A Delsarte–Yudin test of a cyclic code of length 11 and dimension 6 over GF(3) as a ground state of exp(−r²) on S²¹

N = 729 classical particles lie on the unit sphere in ℝ²², and r is the chord between two. The energy E sums exp(−r²) over all 265356 pairs, and E₀ is its minimum. The candidate is the sequences of length 11 over GF(3) that obey the linear recurrence with characteristic polynomial z⁶ + 2z⁵ + 2z⁴ + 2z³ + z² + 1, with each symbol replaced by a vertex of an equilateral triangle centred at 0 and the whole vector normalized.

Bounds are rounded outwards (lower ones down, upper ones up). Unlike other decimals, differences from a bound (also as percentages) use its printed value.

Words that differ in w places have the inner product 1 − (3/22)w. The code is linear, and listing it gives each word's partners as 132 at w = 5, 132 at w = 6, 330 at w = 8, 110 at w = 9, 24 at w = 11.

With t = x·y = 1 − r²/2, a pair has f(t) = exp(2t − 2). The zonal polynomials of S²¹ are P₁ = t, P₂ = (22t² − 1)/21, P₃ = (8t³ − t)/7, P₄ = (208t⁴ − 48t² + 1)/161, P₅ = (728t⁵ − 260t³ + 15t)/483, P₆ = (1456t⁶ − 728t⁴ + 78t² − 1)/805, … Decimals are calculated from unrounded values, and then rounded.
t | partners n | f | P₂ | P₃ | P₄ | P₅
−1/2 | 24 | 0.0497871 | 3/14 | −1/14 | 2/161 | 3/644
−5/22 | 110 | 0.0859022 | 1/154 | 355/18634 | −0.0057416 | −0.0016528
−1/11 | 330 | 0.112836 | −3/77 | 113/9317 | 9041/2357201 | −0.0024282
2/11 | 132 | 0.194687 | −1/77 | −178/9317 | −5263/2357201 | 0.0027105
7/22 | 132 | 0.255729 | 9/154 | −23/2662 | −0.010731 | −0.0025433
So E/N = ½ Σ n f = 53.6675. The candidate's structure factors S_k = 1 + Σ n P_k are S₁ = 0, S₂ = 0, S₃ = 1458/847, S₄ = 47385/214291, S₅ = 0.15077, S₆ = 1.1756, so it's a 2-design. Any configuration's S_k are sums of squares, and for h = Σ c_k P_k,
2E/N = 729c₀ − h(1) + Σ n (f − h) + Σ_(k≥1) c_k S_k.
A bound needs h ≤ f and c₁, c₂, … ≥ 0.

In an ideal 5-design, the 728 partners would have Σt = −1, Σt² = 707/22, Σt³ = −1, Σt⁴ = 553/176, Σt⁵ = −1. Gauss quadrature puts them at the roots of 3632t³ + 1848t² − 300t − 77, that is at −0.588, −0.1544, 0.2335, with weights 16.75, 405.38, 305.87. Let h touch f nearby. The divided differences of f at −2/3, −2/3, 0, 0, 1/3, 1/3 are
order 0: 0.035674, 0.035674, 0.135335, 0.135335, 0.263597, 0.263597
order 1: 0.071348, 0.149492, 0.270671, 0.384786, 0.527194
order 2: 0.117216, 0.181768, 0.342345, 0.427226
order 3: 0.096828, 0.160577, 0.254643
order 4: 0.063749, 0.0940664
order 5: 0.0303174
Newton's products expand as
t + 2/3 = 2/3 + P₁
(t + 2/3)² = 97/198 + (4/3) P₁ + (21/22) P₂
(t + 2/3)²t = 2/33 + (41/72) P₁ + (14/11) P₂ + (7/8) P₃
(t + 2/3)²t² = 41/1584 + (1/6) P₁ + (553/858) P₂ + (7/6) P₃ + (161/208) P₄
(t + 2/3)²t²(t − 1/3) = −5/4752 + (5/208) P₁ + (203/2574) P₂ + (5/16) P₃ + (161/208) P₄ + (69/104) P₅
So h = 0.14815 + 0.294128 P₁ + 0.278602 P₂ + 0.168573 P₃ + 0.072811 P₄ + 0.0201144 P₅. The slack f − h = (t + 2/3)²t²(t − 1/3)² f⁽⁶⁾(ξ)/720 is nonnegative, like every derivative of f. Hence E₀/N ≥ (729c₀ − h(1))/2 ≈ (729 × 0.14815 − 0.982378)/2, and
53.509 ≤ E₀/N ≤ 53.668.

These bounds differ by 0.159, which is 60% of the 0.264 saved over random positions. Of the slack, 0.3% comes from t = −1/2, 1.1% from t = −5/22, 0.5% from t = −1/11, 0.2% from t = 2/11, under 0.1% from t = 7/22, 91.8% from S₃, 5.1% from S₄ and 1.0% from S₅.

Lower degrees give 49.1 (degree 1, contacts at −0.001), 51.6 (degree 2, contacts at −1, 0.043), 53.44 (degree 3, contacts at −0.225, 0.196) and 53.50 (degree 4, contacts at −1, −0.191, 0.218).